Kambe's coupling scheme for a Heisenberg magnet on a graph of six sites and 14 bonds

Site i has spin sᵢ and spin vector Sᵢ (ħ = 1). Find the lowest eigenvalue E₀, and the fields h at which the magnetization jumps when −hΣᵢ Sᵢᶻ is added, for
  (a) H = 6S₁·S₂ + 3S₁·S₃ + 3S₁·S₄ + 3S₁·S₅ + 3S₁·S₆ + 3S₂·S₃ + 3S₂·S₄ + 3S₂·S₅ + 3S₂·S₆ + 4S₃·S₄ + 3S₃·S₅ + 3S₃·S₆ + 3S₄·S₅ + 3S₄·S₆, with spin 1/2 on sites 1, 2, 3 and 4; 1 on sites 5 and 6
  (b) H = 6S₁·S₂ + 4S₁·S₃ + 4S₁·S₄ + S₁·S₅ + S₁·S₆ + 4S₂·S₃ + 4S₂·S₄ + S₂·S₅ + S₂·S₆ + 2S₃·S₄ + S₃·S₅ + S₃·S₆ + S₄·S₅ + S₄·S₆, with spin 1 on sites 1, 2, 3 and 4; 3/2 on sites 5 and 6
  (c) H = 5S₁·S₂ + 6S₁·S₃ + 6S₁·S₄ + 2S₁·S₅ + 2S₁·S₆ + 6S₂·S₃ + 6S₂·S₄ + 2S₂·S₅ + 2S₂·S₆ + 3S₃·S₄ + 2S₃·S₅ + 2S₃·S₆ + 2S₄·S₅ + 2S₄·S₆, with spin 3/2 on sites 1, 2, 3 and 4; 1 on sites 5 and 6
  (d) H = −2S₁·S₂ + 6S₁·S₃ + 6S₁·S₄ + 3S₁·S₅ + 3S₁·S₆ + 6S₂·S₃ + 6S₂·S₄ + 3S₂·S₅ + 3S₂·S₆ + 2S₃·S₄ + 3S₃·S₅ + 3S₃·S₆ + 3S₄·S₅ + 3S₄·S₆, with all spins 1/2

(a) Let A = S₁ + S₂, B = S₃ + S₄, C = A + B, D = S₅ + S₆, S = C + D. Then
  H = 6S₁·S₂ + 4S₃·S₄ + 3A·B + 3C·D = (3/2)A² + (1/2)B² − (3/2)D² + (3/2)S² − 15/2.
These squares commute, a group of spin p has the square p(p + 1), and only the triangle rule ties their spins. For each spin of each group, keep the least sum of the terms within it, with the spins of its two parts that reach it:
  For A, spin 0 gives 0; 1 gives 3
  For B, spin 0 gives 0; 1 gives 1
  For C, spin 0 from (0, 0) gives 0; 1 from (0, 1) gives 1; 2 from (1, 1) gives 3 + 1 = 4
  For D, spin 0 gives 0; 1 gives −3; 2 gives −9
  For S, spin 0 from (2, 2) gives 4 − 9 = −5; 1 from (1, 2) gives 1 − 9 + 3 = −5; 2 from (0, 2) gives −9 + 9 = 0; 3 from (1, 2) gives 1 − 9 + 18 = 10; 4 from (2, 2) gives 4 − 9 + 30 = 25

So E₀ = −5 − 15/2 = −25/2, at total spin 0 or 1. Minimizing each square separately would give −33/2, 32% too low. The slopes of the lower convex hull of the last line are the fields: the magnetization jumps to 2 at h = 5, to 3 at h = 10 and to 4 at h = 15.

(b) With the same groups,
  H = 6S₁·S₂ + 2S₃·S₄ + 4A·B + C·D = A² − B² + (3/2)C² − (1/2)D² + (1/2)S² − 16.
The least partial sums are
  For A, spin 0 gives 0; 1 gives 2; 2 gives 6
  For B, spin 0 gives 0; 1 gives −2; 2 gives −6
  For C, spin 0 from (0, 0) gives 0; 1 from (1, 2) gives 2 − 6 + 3 = −1; 2 from (0, 2) gives −6 + 9 = 3; 3 from (1, 2) gives 2 − 6 + 18 = 14; 4 from (2, 2) gives 6 − 6 + 30 = 30
  For D, spin 0 gives 0; 1 gives −1; 2 gives −3; 3 gives −6
  For S, spin 0 from (1, 1) gives −1 − 1 = −2; 1 from (1, 2) gives −1 − 3 + 1 = −3; 2 from (1, 3) gives −1 − 6 + 3 = −4; 3 from (1, 3) gives −1 − 6 + 6 = −1; 4 from (1, 3) gives −1 − 6 + 10 = 3; 5 from (2, 3) gives 3 − 6 + 15 = 12; 6 from (3, 3) gives 14 − 6 + 21 = 29; 7 from (4, 3) gives 30 − 6 + 28 = 52

So E₀ = −4 − 16 = −20, at total spin 2. Minimizing each square separately would give −28, 40% too low. The magnetization jumps to 3 at h = 3, to 4 at h = 4, to 5 at h = 9, to 6 at h = 17 and to 7 at h = 23.

(c) With the same groups,
  H = 5S₁·S₂ + 3S₃·S₄ + 6A·B + 2C·D = −(1/2)A² − (3/2)B² + 2C² − D² + S² − 30.
The least partial sums are
  For A, spin 0 gives 0; 1 gives −1; 2 gives −3; 3 gives −6
  For B, spin 0 gives 0; 1 gives −3; 2 gives −9; 3 gives −18
  For C, spin 0 from (3, 3) gives −6 − 18 = −24; 1 from (3, 3) gives −6 − 18 + 4 = −20; 2 from (3, 3) gives −6 − 18 + 12 = −12; 3 from (3, 3) gives −6 − 18 + 24 = 0; 4 from (3, 3) gives −6 − 18 + 40 = 16; 5 from (3, 3) gives −6 − 18 + 60 = 36; 6 from (3, 3) gives −6 − 18 + 84 = 60
  For D, spin 0 gives 0; 1 gives −2; 2 gives −6
  For S, spin 0 from (0, 0) gives −24; 1 from (0, 1) gives −24 − 2 + 2 = −24; 2 from (0, 2) gives −24 − 6 + 6 = −24; 3 from (1, 2) gives −20 − 6 + 12 = −14; 4 from (2, 2) gives −12 − 6 + 20 = 2; 5 from (3, 2) gives −6 + 30 = 24; 6 from (4, 2) gives 16 − 6 + 42 = 52; 7 from (5, 2) gives 36 − 6 + 56 = 86; 8 from (6, 2) gives 60 − 6 + 72 = 126

So E₀ = −24 − 30 = −54, at total spin 0, 1 or 2. Minimizing each square separately would give −60, 11% too low. The magnetization jumps to 3 at h = 10, to 4 at h = 16, to 5 at h = 22, to 6 at h = 28, to 7 at h = 34 and to 8 at h = 40.

(d) With the same groups,
  H = −2S₁·S₂ + 2S₃·S₄ + 6A·B + 3C·D = −4A² − 2B² + (3/2)C² − (3/2)D² + (3/2)S².
The least partial sums are
  For A, spin 0 gives 0; 1 gives −8
  For B, spin 0 gives 0; 1 gives −4
  For C, spin 0 from (1, 1) gives −8 − 4 = −12; 1 from (1, 1) gives −8 − 4 + 3 = −9; 2 from (1, 1) gives −8 − 4 + 9 = −3
  For D, spin 0 gives 0; 1 gives −3
  For S, spin 0 from (0, 0) gives −12; 1 from (0, 1) gives −12 − 3 + 3 = −12; 2 from (1, 1) gives −9 − 3 + 9 = −3; 3 from (2, 1) gives −3 − 3 + 18 = 12

So E₀ = −12, at total spin 0 or 1. Minimizing each square separately would give −15, 25% too low. The magnetization jumps to 2 at h = 9 and to 3 at h = 15.